A particle in a dodecomino

A B · · ·
· C D · ·
· E F G ·
H I J K L

A to L are unit squares. Bound the lowest eigenvalue λ of the continuum −∇² in the lettered region, with ψ = 0 on its walls. How much does λ rise when one square is removed?

Bounds, including those on each rise, are rounded outwards (lower ones down, upper ones up). Gaps and rises come from the printed bounds.

Enlarging the region lowers λ, so the enclosing 5×4 box gives λ ≥ π²(1/25 + 1/16) ≥ 1.011. Rounding it into a disc of the same area 12 also lowers it (Faber–Krahn), so λ ≥ 2.4048²π/12 ≥ 1.514. Along a wall-to-wall chord of length ℓ, the kinetic energy is at least π²/ℓ² per unit probability. Summed over the axis-parallel chords through a point, 1/ℓ² is 1/25 + 1/16 = 41/400 in I; 1/25 + 1/9 = 34/225 in J; 1/16 + 1/9 = 25/144 in E; 1/9 + 1/9 = 2/9 in F; 1/25 + 1/4 = 29/100 in K; 1/16 + 1/4 = 5/16 in B and C; and no less in A, D, G, H and L. So λ ≥ 41π²/400 ≥ 1.011.

The inscribed 2×3 rectangle CDEFIJ gives λ ≤ 13π²/36 ≤ 3.565. A better trial state mixes the normalized ground states of three rectangles, each extended by zero: u₁ on CDEFIJ (2×3, level 3.565), u₂ on EFGIJK (3×2, level 3.565) and u₃ on HIJKL (5×1, level 10.27). Where they overlap, (∫uᵢuⱼ, ∫∇uᵢ·∇uⱼ) is (0.656, 1.44) for u₁u₂; (0.264, 0.394) for u₁u₃; (0.543, 1.56) for u₂u₃. These are rounded to the safe side, and ψ = 10u₁ + 10u₂ + u₃ has ∫ψ² ≥ 348.34 and ∫|∇ψ|² ≤ 1050.35, so λ ≤ 3.016.

Hersch's method gives each shared edge its own number p, and adds p∫ψ² over that edge to the energy on one side and −p∫ψ² on the other, which changes nothing in total. Each square then separates into intervals with these Robin coefficients at their ends (∞ at walls), and λ is at least the lowest square's level. The table gives each interval's two coefficients and its ground state, with rounded constants and coordinates measured within the square, and adds up the exact levels, each rounded down.

square | x ends: ground state | y ends: ground state | level ≥
A | (∞, −2.74): sinh(2.72x) | (∞, ∞): sin(πy) | −7.378 + 9.869 = 2.491
B | (2.74, ∞): sin(2.42(1−x)) | (−1.93, ∞): sinh(1.83(1−y)) | 5.848 − 3.364 = 2.484
C | (∞, −0.1): sin(1.50x) | (−0.55, 1.93): sin(0.466(1−y) + 0.24) | 2.263 + 0.217 = 2.480
D | (0.1, ∞): sin(1.63(1−x)) | (−1.06, ∞): sinh(0.427(1−y)) | 2.663 − 0.183 = 2.480
E | (∞, −0.36): sin(1.30x) | (0.29, 0.55): cos(0.878y − 0.32) | 1.692 + 0.771 = 2.463
F | (0.36, 1.1): cos(1.10x − 0.32) | (0.42, 1.06): cos(1.12y − 0.36) | 1.212 + 1.250 = 2.462
G | (−1.1, ∞): sinh(0.553(1−x)) | (0.16, ∞): sin(1.67(1−y)) | −0.307 + 2.777 = 2.470
H | (∞, −2.74): sinh(2.72x) | (∞, ∞): sin(πy) | −7.378 + 9.869 = 2.491
I | (2.74, −0.43): sin(0.792x + 0.28) | (∞, −0.29): sin(1.36y) | 0.627 + 1.851 = 2.478
J | (0.43, 0.58): cos(0.962x − 0.42) | (∞, −0.42): sin(1.25y) | 0.926 + 1.551 = 2.477
K | (−0.58, 2.74): sin(0.573(1−x) + 0.21) | (∞, −0.16): sin(1.46y) | 0.328 + 2.136 = 2.464
L | (−2.74, ∞): sinh(2.72(1−x)) | (∞, ∞): sin(πy) | −7.378 + 9.869 = 2.491

Hence λ ≥ 2.462, set by F. Subdividing tightens this. Each row below uses the optimal p on its grid for the lower bound, and Rayleigh–Ritz with piecewise biquadratic functions for the upper one. Graded parts grow as 1:3:5:… from both ends.

parts per side | numbers p | functions | lower | upper | gap/upper | time
1 | 14 | 29 | 2.469 | 2.678 | 7.8% | 8 ms
2 equal | 76 | 153 | 2.549 | 2.651 | 3.8% | 20 ms
4 equal | 344 | 689 | 2.595 | 2.643 | 1.8% | 40 ms
8 equal | 1456 | 2913 | 2.618 | 2.640 | 0.83% | 0.3 s
8 graded | 1456 | 2913 | 2.626 | 2.638 | 0.45% | 0.1 s
16 graded | 5984 | 11969 | 2.6339 | 2.6371 | 0.12% | 0.5 s

The certificate's 2.462 closes 84% of the gap between Faber–Krahn's 1.514 and the upper bound 2.6371.

Removing a square can only raise λ. The same method encloses the new level, here for seven of the squares, favouring the well-occupied ones, beside the (uncertified) probability that each held before. Rises are measured from [2.6339, 2.6371].

removed | probability | lower | upper | rise
B, which cuts off A | 0.1% | 2.657 | 2.662 | 0.75% to 1.1%
E | 18% | 4.291 | 4.303 | 62% to 64%
F | 35% | 7.545 | 7.584 | 186% to 188%
G | 5.9% | 3.341 | 3.347 | 26% to 28%
I, which cuts off H | 7.7% | 3.578 | 3.594 | 35% to 37%
J | 17% | 4.262 | 4.276 | 61% to 63%
K, which cuts off L | 5.1% | 3.153 | 3.161 | 19% to 21%